Bounds on ground-state correlations in the Hubbard model on the honeycomb lattice at n = 1/2

Spin-½ electrons move on an infinite two-dimensional lattice with sites A and B in each cell. Each cell's bonds, with the far end's cell offset in brackets, are A–B, B–A(1,0), B–A(0,1). Each site has three bonds.

  H = −Σ_bonds t T_ij + Σ_sites U d_i,

with T_ij = Σ_σ (c†_iσ c_jσ + h.c.), n_i = n_i↑ + n_i↓ and d_i = n_i↑ n_i↓. Here t = 1 and U = 6. There are n = 1/2 electrons per site, or 1 per cell, and e is the ground-state energy per site. What can be proved about ⟨d(A00)⟩ and ⟨T(A00,B00)⟩ and about other local means, in any ground state averaged over the translations and point symmetries of H? Sites are named by position, so B10 is site B of cell (1,0).

Bounds and proved ranges are rounded outwards (lower ends down, upper ends up), and a tiny safety margin can shift even round values. Percentages and ratios come from the printed numbers.

Averaging also over spin rotations changes none of the means bounded here. The state's expectation values (moments) have the given density, and obey four more kinds of constraint. Minimizing and maximizing a mean over all symmetric moments that do so is a semidefinite program, whose dual certifies the range.

Positivity: ⟨O†O⟩ ≥ 0 for every O on one bond, and for all linear combinations of the following. Operators are taken from windows: those of radius 0 to 3, counted in bonds, around the site A00 hold 1, 4, 10 and 19 sites. The largest supplies c_i; b_i. That of radius 2 supplies S_i; {n_i, n_i²}; c_i c_i; c†_i c_j; c_i c_j; ñ_i c_j; S_i c_j; c†_i c_j c_j; S_i S_j; ñ_i c_l. Here a pair i, j is a bond; l is two bonds from i; ñ_i = n_i − 1; b_iσ = (2n_i,−σ − 1)c_iσ; S is the spin. Adjoints and all spin components are included. Positivity is also imposed for all O on the sites A00 B00 A01 A10. These involve 794 moments and give e ≥ −0.979.

Energy: a ground state lies below every trial state. Uncorrelated sites, filled at random so as to minimize just the on-site terms, have energy 0. A Hartree–Fock state (local spins up to 0.25, a net spin of 0.25 per site) gives e ≤ −0.787. Separate strips holding 11/12 of the bonds, in matrix-product states of bond dimension 120, give e ≤ −0.803. So the moments' energy is held below −0.803.

Stationarity: ⟨[H, O]⟩ = 0 for every number-conserving O. A search among O of low degree gave 14 independent equations with no new moments, raising the bound to −0.978. An example follows. We write P_ij = c†_i↑ c†_i↓ c_j↓ c_j↑ + h.c., X_ij = Σ_σ (c†_iσ c_jσ + h.c.) n_i,−σ, Y_ij = Σ_σ (c†_iσ c_jσ + h.c.)(n_i,−σ − n_j,−σ)², S_ij = ½ c†_i σ c_j + h.c. (σ being the Pauli matrices) and R_kij = c†_k↑ c†_k↓ (c_i↓ c_j↑ + c_j↓ c_i↑) + h.c.
O = Σ_σ n_i,−σ c†_iσ c_jσ − h.c., with i = B00, j = A00, gives after merging equivalent terms
  4⟨d(A00)⟩ − ⟨n(A00) n(B00)⟩ + 4⟨S(A00)·S(B00)⟩ + 2⟨P(A00,B00)⟩ + 3⟨Y(A00,B00)⟩ + 2⟨X(A00,A01)⟩ − ⟨n(B00) T(A00,A01)⟩ + 4⟨S(B00)·S(A00,A01)⟩ + 2⟨R(B00,A00,A01)⟩ = 0.
Without stationarity, the moments found at the lowest and highest ⟨d(A00)⟩ make it −0.53 and 0.93.

Stability: the state is a ground state of H − μN for some chemical potential μ, so ⟨O†[H − μN, O]⟩ ≥ 0. This is imposed for linear combinations of one-site operators from the window of radius 2. Since μ is unknown, they have to conserve N. For Hermitian O it is the sum rule ⟨[O, [H, O]]⟩ ≥ 0:
  O = d(A00) gives 3⟨X(A00,B00)⟩ ≥ 0;
  O = n(A00) gives 3⟨T(A00,B00)⟩ ≥ 0.

The table has the proved ranges as constraints are added, and then as some are weakened again.
constraints | ⟨d(A00)⟩ | ⟨T(A00,B00)⟩ | seconds
single bonds and energy | 0.0000 to 0.1162 | 0.535 to 1.001 | <0.1
positivity and energy | 0.0000 to 0.0567 | 0.535 to 0.762 | 9
+ stationarity | 0.0000 to 0.0411 | 0.535 to 0.714 | 10
+ stability | 0.0000 to 0.0411 | 0.535 to 0.714 | 10
all four, with the mean-field ceiling −0.787 | 0.0000 to 0.0431 | 0.524 to 0.714 | 10
no energy ceiling | 0.0000 to 0.2501 | −0.001 to 0.714 | 8
no energy ceiling and no stability | 0.0000 to 0.2501 | −0.691 to 0.714 | 10
For ⟨d(A00)⟩, stationarity narrows the range by 28%. With no ceiling it is 6.1 times as wide. For ⟨T(A00,B00)⟩, stationarity narrows the range by 21%. With no ceiling it is 4.0 times as wide, and there stability cuts 49% of the range.

With all constraints, the proved ranges are these, beside uncertified values.
mean | bonds apart | proved range | best trial state | mean field
⟨d(A00)⟩ | 0 | 0.0000 to 0.0411 | 0.0133 | 0.0000
⟨T(A00,B00)⟩ | 1 | 0.535 to 0.714 | 0.589 | 0.525
⟨T(A00,A01)⟩ | 2 | −0.035 to 0.440 | 0.205 | 0.000
⟨S(A00)·S(B00)⟩ | 1 | −0.119 to 0.052 | −0.052 | 0.045
⟨S(A00)·S(A01)⟩ | 2 | −0.123 to 0.076 | −0.015 | 0.063
⟨n(A00) n(B00)⟩ | 1 | 0.111 to 0.297 | 0.195 | 0.181
⟨n(A00) n(A01)⟩ | 2 | 0.167 to 0.361 | 0.241 | 0.250
⟨P(A00,B00)⟩ | 1 | −0.030 to 0.060 | 0.012 | 0.000

The sign of the spin correlation is left open for ⟨S(A00)·S(B00)⟩ and ⟨S(A00)·S(A01)⟩. The ranges exclude the mean-field value of ⟨T(A00,B00)⟩. The energy itself is known to 22% of the 0.803 gained over the uncorrelated sites: −0.978 ≤ e ≤ −0.803.